Lower bounds from smaller clusters, for charges (−1, −1, −1, +2, +1) of masses (10, 10, 1.5, 1, 1) in a plane

Five point charges move in a continuous plane, with H = Σ pᵢ²/2mᵢ + Σᵢ<ⱼ qᵢqⱼ/rᵢⱼ and ħ = 1. Particles 1 to 5 have charges −1, −1, −1, +2, +1 and masses 10, 10, 1.5, 1, 1. E is the bottom of the spectrum, at zero total momentum, with identical particles symmetric in space. Labels such as 14 name groups of particles. Bound E by splitting H.

Bounds are rounded outwards (lower ones down, upper ones up). Gaps, and percentages of them, come from the printed numbers.

If H is split into pieces, E is at least the sum of their ground energies. An attraction −g/r with kinetic energy νk²/2, where the momentum k is conjugate to the separation, has the ground energy −2g²/ν. An isolated pair has ν = 1/mᵢ + 1/mⱼ:
attracting pairs | g | ν | energy alone
14, 24 | 2 | 1.1 | −80/11
15, 25 | 1 | 1.1 | −20/11
34 | 2 | 5/3 | −4.8
35 | 1 | 5/3 | −1.2

Drop the repulsions (12, 13, 23, 45) and divide each particle's kinetic energy equally among its attractions. Rounded down, the pairs get ν₁₄ = ν₁₅ = ν₂₄ = ν₂₅ = 0.3833; ν₃₄ = ν₃₅ = 2/3, so E ≥ −2[2 × 4/0.3833 + 2 × 1/0.3833 + 4/(2/3) + 1/(2/3)] ≥ −67.179. Better, particle 1 gives all to 14; 2 gives all to 24; 3 gives all to 34; 4 gives 0.5 to 14 and 0.5 to 24; 5 gives 1/3 to 15, 1/3 to 25 and 1/3 to 35. Then ν₁₄ = ν₂₄ = 0.6; ν₁₅ = ν₂₅ = ν₃₅ = 1/3; ν₃₄ = 2/3, and E ≥ −2[2 × 4/0.6 + 3 × 1/(1/3) + 4/(2/3)] ≥ −56.667.

At zero total momentum p₁ can be eliminated, and any combination Σcₙpₙ with cⱼ − cᵢ = 1 (and c₁ = 0) is conjugate to the separation of i and j. A semidefinite program picks
k₁₄ = 0.349p₂ + 0.384p₃ + p₄ + 0.234p₅, ν₁₄ = 0.703
k₁₅ = 0.167p₂ + 0.208p₃ + 0.112p₄ + p₅, ν₁₅ = 0.509
k₂₄ = −0.349p₂ + 0.035p₃ + 0.651p₄ − 0.115p₅, ν₂₄ = 0.703
k₂₅ = −0.167p₂ + 0.042p₃ − 0.055p₄ + 0.833p₅, ν₂₅ = 0.509
k₃₄ = −0.706p₃ + 0.294p₄ − 0.097p₅, ν₃₄ = 1.017
k₃₅ = −0.462p₃ − 0.049p₄ + 0.538p₅, ν₃₅ = 0.617
To three decimals, Σνk² is 0.2p₂² + 0.766p₃² + 1.098p₄² + 1.098p₅² + 0.199p₂·p₃ + 0.2p₂·p₄ + 0.2p₂·p₅ + 0.199p₃·p₄ + 0.201p₃·p₅ + 0.201p₄·p₅, and twice the kinetic energy is 0.2p₂² + 0.767p₃² + 1.1p₄² + 1.1p₅² + 0.2p₂·p₃ + 0.2p₂·p₄ + 0.2p₂·p₅ + 0.2p₃·p₄ + 0.2p₃·p₅ + 0.2p₄·p₅. Unrounded, the latter minus the former is positive semidefinite. So E ≥ −2[2 × 4/0.703 + 2 × 1/0.509 + 4/1.017 + 1/0.617] ≥ −41.726.

A triple can also keep part of a repulsion. Each takes a positive part of the kinetic form, which fixes its three ν (rounded here, with their shares of the isolated values; the rest of each is spent in triples that lack that pair). Its energy is at least inf (hφ)/φ for its Hamiltonian h and any φ > 0 (Barta). Here log φ is a polynomial of 255 terms in compactified distances, and Bernstein expansions verify the infimum. With optimized shares:
145 (and likewise 245): potential −0.52/r₁₄ − 0.81/r₁₅ + 0.8/r₄₅, with ν₁₄ = 0.2053 (19%), ν₁₅ = 0.4704 (43%), ν₄₅ = 0.2453 (12%). Its pair 15 alone would have −2.790, and the triple is above −2.8342.
345: potential −0.28/r₃₄ − 0.44/r₃₅ + 0.4/r₄₅, with ν₃₄ = 0.2197 (13%), ν₃₅ = 0.4070 (24%), ν₄₅ = 0.0501 (2.5%). Its pair 35 alone would have −0.9514, and the triple is above −0.9812.
124: potential −0.98/r₁₄ − 0.98/r₂₄ + 1/r₁₂, with ν₁₄ = 0.5030 (46%), ν₂₄ = 0.5030 (46%), ν₁₂ = 0.0269 (13%). Its pair 14 alone would have −3.819, and the triple is above −4.8656.
134 (and likewise 234): potential −0.5/r₁₄ − 0.86/r₃₄ + 0.8/r₁₃, with ν₁₄ = 0.2267 (21%), ν₃₄ = 0.5659 (34%), ν₁₃ = 0.1308 (17%). Its pair 34 alone would have −2.614, and the triple is above −2.6529.
135 (and likewise 235): potential −0.19/r₁₅ − 0.28/r₃₅ + 0.2/r₁₃, with ν₁₅ = 0.1665 (15%), ν₃₅ = 0.2924 (18%), ν₁₃ = 0.0295 (3.8%). Its pair 35 alone would have −0.5363, and the triple is above −0.6865.
No attraction goes to 125. So E ≥ −2 × 2.8342 − 0.9812 − 4.8656 − 2 × 2.6529 − 2 × 0.6865 ≥ −18.194.

From above, 300 correlated Gaussians give E ≤ −13.909, in ball arithmetic. Relative to that energy:
pieces | E ≥ | gap | seconds
pairs, equal shares | −67.179 | 383% | –
pairs, tuned shares | −56.667 | 307% | –
pairs, mixed momenta | −41.726 | 200% | 0.04
triples | −18.194 | 31% | 320
Thus −18.194 ≤ E ≤ −13.909, from the row for triples. Triples close 85% of the gap that pairs leave.

The rest is uncertified. The triples' own trial energies add up to −17.969, so up to about 5.3% of their gap comes from bounding them, and the rest from the splitting. With the repulsions dropped, the best triples would give about −39.3. In the Gaussian state the repulsion is 4.37 (12), 4.28 (13, 23) and 3.98 (45), or 45% of the pairs' gap of 27.817. Each triple's mean in that state exceeds its bound. The last column is the loss, relative to |E|, of the best splitting without that triple and its copies.
triple | mean | excess, over all copies | loss without it
145 (×2) | −2.1599 | 1.3486 | 19%
345 | −0.5788 | 0.4024 | 1.9%
124 | −4.1859 | 0.6797 | 33%
134 (×2) | −1.9990 | 1.3078 | 30%
135 (×2) | −0.4135 | 0.5460 | 1.5%

The relaxations' optimal ⟨1/r⟩, beside the Gaussian state's:
pairs | coupling | pairs' optimum | triples' optimum | Gaussians
12 | +1 | dropped | 3.0 | 4.37
13, 23 | +1 | dropped | 1.9 | 2.14
14, 24 | −2 | 11.4 | 6.5 | 6.91
15, 25 | −1 | 7.86 | 4.3 | 2.47
34 | −2 | 7.87 | 4.0 | 2.72
35 | −1 | 6.48 | 3.3 | 2.45
45 | +2 | dropped | 1.6 | 1.99